Lowest energy at 6 flux quanta per cell in a hexagonal lattice with plane group p6

A spinless charge in the infinite plane has H = (−i∇ − A)² + V, with

V = −0.6 C₁ − 0.3 C₂
C₁ = cos(2x − y) + cos(x − 2y) + cos(x + y)
C₂ = cos(3x − 2y) + cos(2x + y) + cos(x − 3y)

The coordinates are the phases bᵢ·r of the cell's reciprocal basis, so ∇² = ∂x² + ∂x∂y + ∂y², with energies in units of ħ²b₁²/2m. Reciprocal vectors G = (h, j) have integer entries, and |G|² = h² + hj + j². Lengths are in units of 1/b₁. The field B = curl A is uniform, and B times the cell's area is 2π × 6. Bound the bottom E₀ of the spectrum.

Bounds are rounded outwards (lower ones down, upper ones up) unless marked ≈, and the factors exp(−X/2) and √(1 − exp(−X)) below are rounded up. Percentages come from the printed numbers.

The cell's area is 4π²/√0.75, so B ≈ 0.826993, and without V the Landau levels are (2n + 1)B. Term by term, V ≥ v = −(0.6×3 + 0.3×3) = −2.7. Hence E₀ ≥ B + v ≥ −1.874. By the diamagnetic inequality, E₀ is also at least its value with no field, which plane waves put above −0.245. To mix the two, let K = (−i∇ − A)² ≥ B and write H = 0.3K + (0.7K + V). The bracket is at least the bottom of −0.7∇² + V, which plane waves put above −0.408. So E₀ ≥ 0.3B − 0.408 ≥ −0.160, better than either.

Let P project on the lowest Landau level. It turns a wave exp(iG·r) into exp(−X/2) times a unitary, with X = |G|²/2B. These are the waves of V and V²:

wave | G² | sum of coefficients' sizes ≤ | X | exp(−X/2) ≤
C₁ | 3 | 3 | 1.814 | 0.404
C₂ | 7 | 3 | 4.23 | 0.121
C₃ = cos x + cos y + cos(x − y) | 1 | 3 | 0.6046 | 0.740
C₄ = cos 2x + cos 2y + cos(2x − 2y) | 4 | 3 | 2.42 | 0.299
C₅ = cos(3x − y) + cos(2x − 3y) + cos(x + 2y) | 7 | 3 | 4.23 | 0.121
C₆ = cos 3x + cos 3y + cos(3x − 3y) | 9 | 3 | 5.44 | 0.066
C₇ = cos(4x − 2y) + cos(2x − 4y) + cos(2x + 2y) | 12 | 3 | 7.26 | 0.027
C₈ = cos(4x − y) + cos(3x − 4y) + cos(x + 3y) | 13 | 3 | 7.86 | 0.020
C₉ = cos 4x + cos 4y + cos(4x − 4y) | 16 | 3 | 9.67 | 0.008
C₁₀ = cos(5x − 3y) + cos(3x + 2y) + cos(2x − 5y) | 19 | 3 | 11.5 | 0.004
C₁₁ = cos(5x − y) + cos(4x − 5y) + cos(x + 4y) | 21 | 3 | 12.7 | 0.002
C₁₂ = cos(6x − 4y) + cos(4x + 2y) + cos(2x − 6y) | 28 | 3 | 16.9 | 0.001

So ‖PVP‖ ≤ 1.8×0.404 + 0.9×0.121 = 0.8361. Each wave leaks out of the level with amplitude √(1 − exp(−X)), so the squared coupling to higher levels is at most (1.8×0.915 + 0.9×0.993)² ≤ 6.46. It's also at most ‖PV²P‖, and
V² = 0.675 + 0.36 C₁ + 0.09 C₂ + 0.18 C₃ + 0.18 C₄ + 0.18 C₅ + 0.36 C₆ + 0.18 C₇ + 0.18 C₈ + 0.18 C₉ + 0.18 C₁₀ + 0.09 C₁₁ + 0.045 C₁₂
makes that at most 0.675 + 1.08×0.404 + 0.27×0.121 + 0.54×0.74 + 0.54×0.299 + 0.54×0.121 + 1.08×0.066 + 0.54×0.027 + 0.54×0.02 + 0.54×0.008 + 0.54×0.004 + 0.27×0.002 + 0.135×0.001 ≤ 1.88. The two blocks of H are at least B − 0.8361 ≥ −0.0092 and 3B + v ≥ −0.2191. The 2×2 matrix with that diagonal and squared coupling 1.88 gives E₀ ≥ −1.490, which is no improvement. From above, the level's Gaussian state damps each wave by exp(−X). Centred at (0, 0)π, where C₁ ≈ 3.00 and C₂ ≈ 3.00, it gives E₀ ≤ 0.521.

The unitaries for (1, 0) and (0, 1) commute up to exp(±2πi × 1/6), so they reduce to 6×6 clock and shift matrices, times phases exp(iθ₁) and exp(iθ₂). Now let P keep N levels. At each θ, Ritz's method gives an upper bound. Any E < (2N + 1)B + v is a lower one if no eigenvalue falls below it on subtracting [PV²P − (PVP)²]/[(2N + 1)B + v − E] (Schur). The best state's energy is stationary in θ, so a grid of half-spacing δ misses it by at most ½Σ|V(G)|(|h| + |j|)²δ² ≈ 14.1δ², an allowance that the lower bounds include.

N | (2N + 1)B + v | E₀ ≥ | E₀ ≤ | width/(B − E₀) | allowance for θ | time
1 | −0.22 | −0.980 | 0.393 | 192% | 0.012 | 0.3 s
2 | 1.43 | −0.269 | 0.321 | 83% | 0.012 | 0.3 s
4 | 4.74 | 0.072 | 0.161 | 12% | 0.0013 | 5.0 s
8 | 11.36 | 0.1111 | 0.1155 | 0.62% | 0.00015 | 18 s
14 | 21.28 | 0.11228 | 0.11253 | 0.035% | 0.00015 | 32 s

So 0.11228 ≤ E₀ ≤ 0.11253, and the lattice lowers the energy by between 0.71446 and 0.71472. The lowest level's upper bound alone finds 61% of the proved 0.71446. At other fields:

flux quanta | B | E₀ | B − E₀
0 | 0 | [−0.245, −0.244] | [0.244, 0.245]
3 | 0.4135 | [−0.069, −0.067] | [0.480, 0.483]
6 | 0.826993 | [0.11228, 0.11253] | [0.71446, 0.71472]
12 | 1.65399 | [0.558, 0.562] | [1.091, 1.096]